Consistent marginals for a spin-½ chain with XIZ, ZIX, XX and Z terms

Each site n ∈ ℤ has a spin ½, with Pauli matrices Xₙ, Yₙ, Zₙ, and

H = Σₙ [−XₙZₙ₊₂ − ZₙXₙ₊₂ + XₙXₙ₊₁ + 0.5 Zₙ].

Bound the ground-state energy per site, e, by requiring a cluster's density matrix to look translation invariant.

Gaps and percentages come from the printed, rounded numbers, unless stated otherwise.

On sites 1, 2, 3, sharing each term equally among its copies gives

K = −X₁Z₃ − Z₁X₃ + (1/2) (X₁X₂ + X₂X₃) + (1/6) (Z₁ + Z₂ + Z₃),

whose translates add up to H. The lowest of the 8 levels of K is −2.4419. So e ≥ −2.442 (bounds are verified and rounded outwards). Averaged over translations, the true state has the same reduced density matrix (marginal) on sites 1, 2 and on 2, 3, and minimizing ⟨K⟩ under that condition raises the bound to −2.153. To see what matters, each row below requires one more operator to have the same mean on all its copies in the cluster. Each was picked for its gain and simplicity, from up to 13 tried at that step.

operator | copies' means in the previous optimal density matrix | e ≥ | part of the full gain so far | lost if only this row is dropped (from unrounded values)
ZₙXₙ₊₁ | −0.42, 0.12 | −2.346 | 33% | 17%
XₙZₙ₊₁ | 0.10, −0.47 | −2.250 | 66% | 17%
Zₙ | 0.01, −0.71, 0.01 | −2.235 | 72% | 31%
Xₙ | −0.20, 0.84, −0.20 | −2.153 | 100% | 28%

The multipliers of these conditions add terms that cancel between translates. Rounded, they give the certificate

K′ = −X₁Z₃ − Z₁X₃ + 0.5 X₁X₂ + 0.5 X₂X₃ + 0.22 Z₁ + 0.06 Z₂ + 0.22 Z₃ − 0.24 Z₁X₂ + 0.24 Z₂X₃ + 0.24 X₁Z₂ − 0.24 X₂Z₃ − 0.04 X₁ + 0.08 X₂ − 0.04 X₃.

The lowest of the 8 levels of K′ is −2.1703. So e ≥ −2.171. The last row's −2.153 uses the multipliers before rounding, in a separate certificate.

Matrix-product states of bond dimension χ give e ≤ −1.689 (χ = 2) and −1.736 (χ = 4 to 32). The best product state found has −1.634, so the correlation energy is about 0.102. The table's three lower bounds impose no condition, equal means for the terms of H, and equal marginals. The gap from the third to −1.736 is given relative to the correlation energy.

cluster | states | no condition | terms of H | marginals | gap | time
1, 2, 3 | 8 | −2.442 | −2.435 | −2.153 | 409% | 0.2 s
1…4 | 16 | −2.186 | −2.153 | −2.153 | 409% | 0.01 s
1…5 | 32 | −1.944 | −1.852 | −1.773 | 36% | 0.02 s
1…6 | 64 | −1.860 | −1.795 | −1.758 | 22% | 0.09 s
1…7 | 128 | −1.879 | −1.774 | −1.748 | 12% | 2 s

Hence −1.748 ≤ e ≤ −1.736. The lower bound comes from the marginals on sites 1…7, by a separate certificate that is not printed. On sites 1…7, operators outside H close 68% of the gap left at −1.774.

uncertified mean | optimum on 3 spins | on 7 | trial state
XₙZₙ₊₂ | 0.928 | 0.568 | 0.541
ZₙXₙ₊₂ | 0.928 | 0.568 | 0.541
XₙXₙ₊₁ | −0.262 | −0.587 | −0.624
Zₙ | −0.070 | −0.048 | −0.060
ZₙXₙ₊₁ | −0.221 | −0.387 | −0.397
XₙZₙ₊₁ | −0.221 | −0.387 | −0.397
Xₙ | −0.074 | 0.012 | 0.022

The optimum has entropy 0.99 bits on sites 1, 2, 3 but 1.81 on 1, 2, a drop that no translation-invariant state can have. On 1…7 the drop is 0.36 bits.

With coefficient g on O = Zₙ, equal marginals within sites 1…6 and freshly optimized trial states with χ ≤ 16 give:

g | e ≥ | e ≤ | product state | gap | ⟨O⟩ at the optimum | in the trial state
0.25 | −1.745 | −1.725 | −1.622 | 19% | −0.032 | −0.030
0.5 | −1.758 | −1.736 | −1.634 | 22% | −0.076 | −0.060
0.75 | −1.787 | −1.755 | −1.655 | 32% | −0.160 | −0.092
1 | −1.845 | −1.782 | −1.685 | 65% | −0.342 | −0.128
1.5 | −2.115 | −2.078 | −1.948 | 28% | −0.721 | −0.829